Foreseeing from small pieces where a 2-RDM bound needs help: two C–H σ bonds and one Ge–C π bond of germene

Germene (CH₄Ge, SMILES C=[GeH2]). Bond lengths in Å: C–Ge 1.80; C–H3, C–H4 1.08. We keep 6 electrons in 6 localized RHF/def2-SVP orbitals, and freeze the other 36. Filled in the mean field: 1 = σ(C–H3), 2 = σ(C–H4), 3 = π(C–Ge). Empty: 4 = π*(C–Ge), 5 = σ*(C–H3), 6 = σ*(C–H4).

H = Σ h_pq E_pq + ½ Σ (pq|rs)(E_pq E_rs − δ_qr E_ps), where E_pq = a_p†a_q + b_p†b_q, and a and b annihilate up and down electrons. Our bounds are for this finite model, defined by these rounded integrals, with h_pq = h_qp, (pq|rs) = (qp|rs) = (rs|pq) and all others zero. Repulsion integrals under 8 were replaced by their mean field. All energies are in millihartree.
h11 = −2847, h22 = −2847, h33 = −2052, h44 = −1810, h55 = −1969, h66 = −1969, h12 = −142, h13 = −4, h15 = −289, h16 = −49, h23 = −4, h25 = −49, h26 = −289, h34 = −547, h35 = 1, h36 = 1, h45 = −17, h46 = −17
(11|11) = 696, (11|22) = 402, (11|33) = 353, (11|44) = 343, (11|55) = 638, (11|66) = 413, (22|22) = 696, (22|33) = 353, (22|44) = 343, (22|55) = 413, (22|66) = 638, (33|33) = 369, (33|44) = 356, (33|55) = 350, (33|66) = 350, (44|44) = 367, (44|55) = 342, (44|66) = 342, (55|55) = 640, (55|66) = 422, (66|66) = 640
(12|12) = 15, (13|13) = 19, (14|14) = 20, (15|15) = 151, (16|16) = 20, (23|23) = 19, (24|24) = 20, (25|25) = 20, (26|26) = 151, (34|34) = 111, (35|35) = 13, (36|36) = 13, (45|45) = 16, (46|46) = 16, (56|56) = 21
(11|12) = 17, (11|25) = 29, (11|26) = 94, (11|34) = 131, (11|35) = 10, (11|36) = −10, (22|12) = 17, (22|15) = 94, (22|16) = 29, (22|34) = 131, (22|35) = −10, (22|36) = 10, (33|15) = 64, (33|26) = 64, (33|34) = 60, (33|56) = −12, (44|15) = 70, (44|26) = 70, (44|34) = 45, (44|56) = −8, (55|12) = 12, (55|25) = 22, (55|26) = 100, (55|34) = 130, (66|12) = 12, (66|15) = 100, (66|16) = 22, (66|34) = 130
(12|15) = 9, (12|16) = 15, (12|25) = 15, (12|26) = 9, (12|34) = 9, (12|56) = 14, (13|14) = 19, (13|24) = 9, (13|35) = 12, (13|45) = 14, (14|23) = 9, (14|24) = 11, (14|35) = 13, (14|45) = 16, (14|46) = 8, (15|26) = 39, (15|34) = 42, (16|25) = 13, (16|56) = 17, (23|24) = 19, (23|36) = 12, (23|46) = 14, (24|36) = 13, (24|45) = 8, (24|46) = 16, (25|56) = 17, (26|34) = 42, (35|45) = 13, (36|46) = 13

We want to raise a lower bound on the energy E of the lowest singlet. In a large molecule, trying every condition would be too slow. Can small pieces of it, as in the method of increments, tell us which to add? The variational 2-RDM (two-electron reduced density matrix) lower bound, or bootstrap, is a semidefinite program. Its unknowns are the one- and two-body moments (expectation values), and it minimizes ⟨H⟩ under conditions that the true state meets. The moments that it finds, the minimizer, need not be those of any state. They can be taken real, and averaged over spin rotations. We start with the sum rules ⟨N⟩ = 6, ⟨E_pq N⟩ = 6⟨E_pq⟩ and ⟨S²⟩ = 0, and with ⟨O†O⟩ ≥ 0 for every O that removes two electrons (the P condition), adds two (Q) or moves one (G). At each step we try several further conditions, and keep the cheapest that gains at least three quarters as much as the best.

For orbital 1, say, α1 = a1†a1, β1 = b1†b1, α1′ = 1 − α1, n1 = E11, m1 = 2 − n1, S1 is its spin, and z1, s1 and d1 project on zero, single and double occupation. A configuration lists the number of electrons in each orbital. The upper bound comes from a truncated configuration-interaction (CI) trial state, here CI in the configurations 222000, 220200, 022020, 202002, 121110, 211101, 112011, 020220, 200202, 221100, 112200 and 110211, at −9466.973. Its main configurations, with their weights rounded down, are 222000 92.1%, 220200 5.8%, 022020 0.65%, 202002 0.65%, 121110 0.22%, 211101 0.22%. We build several such states with the help of full CI, which is affordable here, and pick one with a small error. Full CI also guides the search, by showing how much is left to gain. Numbers are computed in floating point unless they are called proved. Proved bounds are rounded outwards. Unproved energies and gains can be off by 1 in their last digit, as we round them so that they add up. Working uses the printed numbers, an expectation value given without working uses the unrounded moments, and a 0 may be a small number rounded.

We group each empty orbital with the filled one with which it has the largest exchange integral (pq|pq), which gives {1,5}, {2,6} and {3,4}. A piece is a few of these groups, with the other orbitals frozen at their mean-field occupations. P, Q and G are exact for two electrons or two holes, so the error starts with pairs of groups. We compare them with the lowest singlet of each such piece that has two to four empty orbitals.
piece | filled orbitals | largest integral that excites both | gap
{1,2,5,6} | σ(C–H3) and σ(C–H4) | (15|26) = 39 | 1.022
{1,3,4,5} | σ(C–H3) and π(C–Ge) | (15|34) = 42 | 1.502
{2,3,4,6} | σ(C–H4) and π(C–Ge) | (26|34) = 42 | 1.502
If these errors simply added, the whole bound's would be 4.026.

Step 1. P, Q and G give −9473.087, which leaves a gap of 6.114. We show a few of the moments, rounded, in units of 10⁻⁴. We mostly pick ones that differ a lot from the trial state's, or that a test below depends on.
moment | meaning | trial state | minimizer
n4 | electrons in π*(C–Ge) | 1239 | 1294
z1 | σ(C–H3) empty | 70 | 93
m1n4 | holes in σ(C–H3) times electrons in π*(C–Ge) | 47 | 134
m2n4 | holes in σ(C–H4) times electrons in π*(C–Ge) | 47 | 134
m3n4 | holes in π(C–Ge) times electrons in π*(C–Ge) | 2424 | 2560
E51² | a pair from σ(C–H3) to σ*(C–H3) | −1655 | −1871
E62² | a pair from σ(C–H4) to σ*(C–H4) | −1655 | −1871
Against the trial state, the minimizer changes the terms of H that move no electrons by +7.49. Among the others, it saves most on moving a pair from σ(C–H3) to σ*(C–H3) (−3.27), then a pair from σ(C–H4) to σ*(C–H4) (−3.27), then a pair from π(C–Ge) to π*(C–Ge) (−1.21).
With K = n4 + n5 + n6 electrons excited, ⟨K(K − 1)⟩/⟨K⟩ would be 1 for double excitations alone. It is 1.05 in the trial state and 1.33 in the minimizer, whose excitations come in larger bunches.

To find the numbered tests, we scan thousands of simple inequalities at the minimizer, and pick a few that it breaks, favouring short ones with a large estimated gain.

(1) X = α3′ + β3′ − α4 takes integer values, so X(X − 1) ≥ 0.
⟨½X(X − 1)⟩ = ⟨α4 + α3′β3′ − α3′α4 − β3′α4⟩ = 647 + 630 − 644 − 636 = −3, which is impossible. The trial state gives 1.9.

Erdahl's T2 condition is ⟨O†O + OO†⟩ ≥ 0 for any sum O of products of a creator followed by two annihilators. The three-body terms cancel.
(2) This tests the amplitude for moving two electrons from σ(C–H3) and π*(C–Ge) to π(C–Ge) and σ*(C–H3) with the T2 operators u = b1†a1a5, v = b2†a3a4 and w = b3†a1a4, writing (u,v) for ⟨u†v + vu†⟩.
(u,u) = ⟨α1β1′α5 + α1′β1α5′⟩ = ⟨α1′ − α1′β1′ − α1′α5 + β1′α5⟩ = 104 − 93 − 102 + 96 = 5
(v,v) = ⟨β2′α3α4 + β2α3′α4′⟩ = ⟨α3′ − β2′α3′ + β2′α4 − α3′α4⟩ = 646 − 34 + 35 − 644 = 3
(w,w) = ⟨α1β3′α4 + α1′β3α4′⟩ = ⟨α1′ − α1′β3′ − α1′α4 + β3′α4⟩ = 104 − 34 − 32 + 636 = 674
(u,v) = 0
(u,w) = ⟨−a5†b3†b1a4⟩ = 89
(v,w) = ⟨−a3†b3†b2a1⟩ = −71
For O = 5u − 4v − w, (O,O) = 25(5) + 16(3) + 674 − 40(0) − 10(89) + 8(−71) = −611, which is impossible. The trial state gives 172.

T1 is like T2, but for products of three annihilators. Braces limit O to some orbitals. Doublet or quartet limits O to that spin. We can ask that a few orbitals have a positive reduced density matrix, with only the electron numbers and spins that the other orbitals can complete. Its higher moments are new unknowns, shared with any other condition on those orbitals.
A condition's cost is its number of Lagrange multipliers: one for an equation or inequality, and r(r + 1)/2 for each spin block with r rows, which makes 2034 for P, Q and G. Its gain is the rise in the bound when we add it and solve again. Its gain in its piece is defined in the same way, for the piece made of its own orbitals, with the conditions kept so far that lie there.
condition | cost | gain in its piece | gain
T1 on {1,2,5,6} | 220 | 0.995 | 0.984
T1 on {1,3,4,5} | 220 | 1.445 | 1.064
T1 on {2,3,4,6} | 220 | 1.445 | 1.064
quartet T2 on {1,2,5,6} | 300 | 0.995 | 0.716
quartet T2 on {1,3,4,5} | 300 | 1.445 | 1.063
density matrix of {2,3,4,6} | 860 | 1.502 | 1.280
We keep T1 on {1,3,4,5}, and the gap falls to 5.050.

Step 2.
moment | meaning | trial state | minimizer
d6 | σ*(C–H4) doubly occupied | 70 | 97
m2n4 | holes in σ(C–H4) times electrons in π*(C–Ge) | 47 | 139
n4n6 | electrons in π*(C–Ge) times electrons in σ*(C–H4) | 43 | 131
S2·S6 | spin correlation of σ(C–H4) and σ*(C–H4) | −9 | −11
E62² | a pair from σ(C–H4) to σ*(C–H4) | −1655 | −1862
⟨K(K − 1)⟩/⟨K⟩ is 1.26, against 1.05 in the trial state.

The negative eigenvalues of the whole T1 matrix, over spin orbitals, add up to −771 in those units, with most weight on products of the orbitals 246 (10%), 236 (9%), 126 (8%) and 234 (7%). Those of T2 add up to −3761, led by 3†26 (4%), 4†34 (4%), 4†26 (4%) and 2†23 (3%).

(3) W = 3 S2·S6 + 2 S4·S6 vanishes unless σ*(C–H4) has an unpaired electron. If only orbital 2 has one too, W ≥ −9/4, and if only 4 has, W ≥ −3/2. If both have, W is 5/4 in the quartet and −5/4 ± ½√7 in the doublets. So, rounding down, W ≥ −(21/8) s6.
⟨(21/8) s6 + 3 S2·S6 + 2 S4·S6⟩ = (21/8)(14) + 3(−11) + 2(−9) = −14.25, which is impossible. The trial state gives 26.7.

(4) This tests the amplitude for moving two electrons from σ(C–H4) and π*(C–Ge) to π(C–Ge) and σ*(C–H4) with the T2 operators u = b6†a2a6 and v = b4†a3a6.
(u,u) = ⟨α2α6β6′ + α2′α6′β6⟩ = ⟨α6 − α2′α6 + α2′β6 − α6β6⟩ = 104 − 103 + 96 − 97 = 0
(v,v) = ⟨α3β4′α6 + α3′β4α6′⟩ = ⟨α6 + α3′β4 − α3′α6 − β4α6⟩ = 104 + 624 − 29 − 36 = 663
(u,v) = ⟨−a3†b6†b4a2⟩ = 91
For O = 8u − v, (O,O) = 64(0) + 663 − 16(91) = −793, which is impossible. The trial state gives 259.

T2′ extends T2 by letting each of its two squares add its own single annihilators, on any of the same orbitals, to O.
condition | cost | gain in its piece | gain
T1 on {1,2,5,6} | 220 | 0.995 | 0.812
quartet T2 on {2,3,4,6} | 300 | 1.445 | 0.984
density matrix of {1,3,4,5} | 860 | 0.058 | 0.216
density matrix of {2,3,4,6} | 860 | 1.502 | 1.167
T2′ on {1,2,5,6} | 2928 | 1.021 | 1.031
T2′ on {1,3,4,5} | 2928 | 0.053 | 0.126
T2′ on {2,3,4,6} | 2928 | 1.497 | 1.054
We keep quartet T2 on {2,3,4,6}, and the gap falls to 4.066.

Step 3.
moment | meaning | trial state | minimizer
m1m2 | holes in σ(C–H3) times holes in σ(C–H4) | 12 | 81
m2m3 | holes in σ(C–H4) times holes in π(C–Ge) | 43 | 91
m2n5 | holes in σ(C–H4) times electrons in σ*(C–H3) | 10 | 79
m2n6 | holes in σ(C–H4) times electrons in σ*(C–H4) | 312 | 362
E51² | a pair from σ(C–H3) to σ*(C–H3) | −1655 | −1781
⟨K(K − 1)⟩/⟨K⟩ is 1.22, against 1.05 in the trial state.

(5) This tests the amplitude for moving two electrons from σ(C–H3) and σ(C–H4) to π(C–Ge) with the T2 operators u = b3†a2a6, v = b3†a3a4 and w = b1†a3a6.
(u,u) = ⟨α2β3′α6 + α2′β3α6′⟩ = ⟨α2′ − α2′β3′ − α2′α6 + β3′α6⟩ = 103 − 29 − 95 + 23 = 2
(v,v) = ⟨α3β3′α4 + α3′β3α4′⟩ = ⟨α3′ − α3′β3′ − α3′α4 + β3′α4⟩ = 630 − 604 − 624 + 617 = 19
(w,w) = ⟨β1′α3α6 + β1α3′α6′⟩ = ⟨α3′ − β1′α3′ + β1′α6 − α3′α6⟩ = 630 − 26 + 19 − 18 = 605
(u,v) = ⟨a2†a6†a4a3⟩ = −4
(u,w) = ⟨−a3†b3†b1a2⟩ = −72
(v,w) = ⟨−a6†b3†b1a4⟩ = −35
For O = 10u + 3v + w, (O,O) = 100(2) + 9(19) + 605 + 60(−4) + 20(−72) + 6(−35) = −914, which is impossible. The trial state gives 479.

condition | cost | gain in its piece | gain
T1 on {1,2,5,6} | 220 | 0.995 | 0.666
T1 on {2,3,4,6} | 220 | 0.000 | 0.023
density matrix of {2,3,4,6} | 860 | 0.058 | 0.183
T2′ on {1,2,5,6} | 2928 | 1.021 | 0.820
T2′ on {1,3,4,5} | 2928 | 0.053 | 0.084
The last addition has cut the gain of the density matrix of {2,3,4,6} from 1.167 to 0.183. We keep T1 on {1,2,5,6}, and the gap falls to 3.400.

Step 4.
moment | meaning | trial state | minimizer
m1m2 | holes in σ(C–H3) times holes in σ(C–H4) | 12 | 81
m2n5 | holes in σ(C–H4) times electrons in σ*(C–H3) | 10 | 73
m2n6 | holes in σ(C–H4) times electrons in σ*(C–H4) | 312 | 352
E51² | a pair from σ(C–H3) to σ*(C–H3) | −1655 | −1742
E31E32 | electrons from σ(C–H3) to π(C–Ge) and from σ(C–H4) to π(C–Ge) | 47 | 137
Against the trial state, the minimizer changes the terms of H that move no electrons by +4.90. Among the others, it saves most on moving a pair from σ(C–H3) to σ*(C–H3) (−1.32), then a pair from σ(C–H4) to σ*(C–H4) (−1.27), then two electrons from σ(C–H4) and π(C–Ge) to π*(C–Ge) and σ*(C–H4) (−1.21).

The negative eigenvalues of T1 add up to −471, led by 246 (9%), 135 (8%), 236 (8%) and 126 (7%). Those of T2 add up to −2285, led by 3†26 (5%), 3†15 (4%), 4†34 (4%) and 2†23 (4%).

(6) This tests the amplitude for moving two electrons from σ(C–H3) and σ(C–H4) to π(C–Ge) with the T2 operators u = b3†a2a6, v = b2†a2a4 and w = b1†a3a6.
(u,u) = ⟨α2β3′α6 + α2′β3α6′⟩ = ⟨α2′ − α2′β3′ − α2′α6 + β3′α6⟩ = 101 − 24 − 92 + 19 = 4
(v,v) = ⟨α2β2′α4 + α2′β2α4′⟩ = ⟨α2′ − α2′β2′ − α2′α4 + β2′α4⟩ = 101 − 83 − 22 + 26 = 22
(w,w) = ⟨β1′α3α6 + β1α3′α6′⟩ = ⟨α3′ − β1′α3′ + β1′α6 − α3′α6⟩ = 627 − 24 + 20 − 16 = 607
(u,v) = ⟨−a6†b2†b3a4⟩ = 8
(u,w) = ⟨−a3†b3†b1a2⟩ = −69
(v,w) = 0
For O = 10u − 3v + w, (O,O) = 100(4) + 9(22) + 607 − 60(8) + 20(−69) − 6(0) = −655, which is impossible. The trial state gives 514.

condition | cost | gain in its piece | gain
quartet T2 on {1,2,5,6} | 300 | 0.000 | 0.018
quartet T2 on {1,3,4,5} | 300 | 0.000 | 0.011
T2′ on {1,2,5,6} | 2928 | 0.026 | 0.186
T2′ on {2,3,4,6} | 2928 | 0.053 | 0.091
We keep T2′ on {1,2,5,6}, and the gap falls to 3.214.

Step 5.
moment | meaning | trial state | minimizer
m1m2 | holes in σ(C–H3) times holes in σ(C–H4) | 12 | 62
m2n5 | holes in σ(C–H4) times electrons in σ*(C–H3) | 10 | 61
m3n4 | holes in π(C–Ge) times electrons in π*(C–Ge) | 2424 | 2465
E51² | a pair from σ(C–H3) to σ*(C–H3) | −1655 | −1741
E31E32 | electrons from σ(C–H3) to π(C–Ge) and from σ(C–H4) to π(C–Ge) | 47 | 126

(7) This tests the amplitude for moving two electrons from σ(C–H3) and σ(C–H4) to π(C–Ge) with the T2 operators u = b1†a3a4, v = b2†a2a6 and w = b3†a2a4.
(u,u) = ⟨β1′α3α4 + β1α3′α4′⟩ = ⟨α3′ − β1′α3′ + β1′α4 − α3′α4⟩ = 627 − 24 + 24 − 621 = 6
(v,v) = ⟨α2β2′α6 + α2′β2α6′⟩ = ⟨α2′ − α2′β2′ − α2′α6 + β2′α6⟩ = 100 − 81 − 91 + 83 = 11
(w,w) = ⟨α2β3′α4 + α2′β3α4′⟩ = ⟨α2′ − α2′β3′ − α2′α4 + β3′α4⟩ = 100 − 25 − 21 + 612 = 666
(u,v) = 0
(u,w) = ⟨−a3†b3†b1a2⟩ = −63
(v,w) = ⟨−a6†b3†b2a4⟩ = 69
For O = 6u − 5v + w, (O,O) = 36(6) + 25(11) + 666 − 60(0) + 12(−63) − 10(69) = −289, which is impossible. The trial state gives 176.

condition | cost | gain in its piece | gain
quartet T2 on {1,2,5,6} | 300 | 0.000 | 0.000
quartet T2 on {1,3,4,5} | 300 | 0.000 | 0.004
density matrix of {1,2,5,6} | 860 | 0.001 | 0.483
T2′ on {2,3,4,6} | 2928 | 0.053 | 0.111
We keep the density matrix of {1,2,5,6}, and the gap falls to 2.731.

Step 6. The unit is now 10⁻⁵.
moment | meaning | trial state | minimizer
m1 | holes in σ(C–H3) | 1737 | 1944
m2 | holes in σ(C–H4) | 1737 | 1968
z1 | σ(C–H3) empty | 699 | 770
z2 | σ(C–H4) empty | 699 | 788
E62E43 | electrons from σ(C–H4) to σ*(C–H4) and from π(C–Ge) to π*(C–Ge) | −6443 | −7952

The negative eigenvalues of T1 add up to −2352, led by 344 (9%), 334 (9%), 345 (8%) and 126 (8%). Those of T2 add up to −10752, led by 4†34 (6%), 3†34 (5%), 3†26 (5%) and 2†34 (4%).

(8) This tests the spins and occupations of σ(C–H3), σ(C–H4) and π(C–Ge) with the T2 operators u = b1†a1a3, v = b2†a2a3 and w = b4†a3a4.
(u,u) = ⟨α1β1′α3 + α1′β1α3′⟩ = ⟨β1′ − α1′β1′ + α1′α3′ − β1′α3′⟩ = 972 − 770 + 85 − 201 = 86
(v,v) = ⟨α2β2′α3 + α2′β2α3′⟩ = ⟨β2′ − α2′β2′ + α2′α3′ − β2′α3′⟩ = 984 − 788 + 100 − 208 = 88
(w,w) = ⟨α3α4β4′ + α3′α4′β4⟩ = ⟨α4 − α3′α4 + α3′β4 − α4β4⟩ = 6240 − 6138 + 6055 − 6009 = 148
(u,v) = ⟨−a1†b2†b1a2⟩ = −79
(u,w) = ⟨a1†b4†b1a4⟩ = −50
(v,w) = ⟨a2†b4†b2a4⟩ = −48
For O = 2u + 2v + w, (O,O) = 4(86) + 4(88) + 148 + 8(−79) + 4(−50) + 4(−48) = −180, which is impossible. The trial state gives 104.

condition | cost | gain in its piece | gain
T1 on {2,3,4,6} | 220 | 0.000 | 0.123
density matrix of {1,3,4,5} | 860 | 0.058 | 0.211
T2′ on {1,3,4,5} | 2928 | 0.053 | 0.060
T2′ on {2,3,4,6} | 2928 | 0.053 | 0.191
The last addition has raised the gain of T2′ on {2,3,4,6} from 0.111 to 0.191. We keep the density matrix of {1,3,4,5}, and the gap falls to 2.520.

At four of the six steps, a condition with the largest gain in its piece also gained most in the whole. These six additions cost 5388. Leaving out each addition in turn would lose 0.000, 0.759, 0.000, 0.000, 0.497 and 0.211. So T2′ on {1,2,5,6}, for one, could now be dropped. For comparison, P, Q and G would leave 2.042 with all of T1 at a cost of 2695, or 1.321 with all of T2′ at a cost of 30201.

For the conditions that we kept, the Lagrange multipliers write H as a constant plus terms with nonnegative expectation values (a sum-of-squares certificate, too long to print). Rounding them and the trial state, checking in exact arithmetic and rounding the result outwards proves −9469.493 ≤ E ≤ −9466.972.
Evaluating the certificate in the trial state shows where the remaining gap is, rounded so as to add up: 0.201 in P, 0.464 in Q, 0.919 in G, 0.297 in quartet T2 on {2,3,4,6}, 0.423 in the density matrix of {1,2,5,6} and 0.216 in the density matrix of {1,3,4,5}. The other conditions have under 0.001 each. Full CI gives −9468.227, so 1.254 of the gap is the trial state's own error.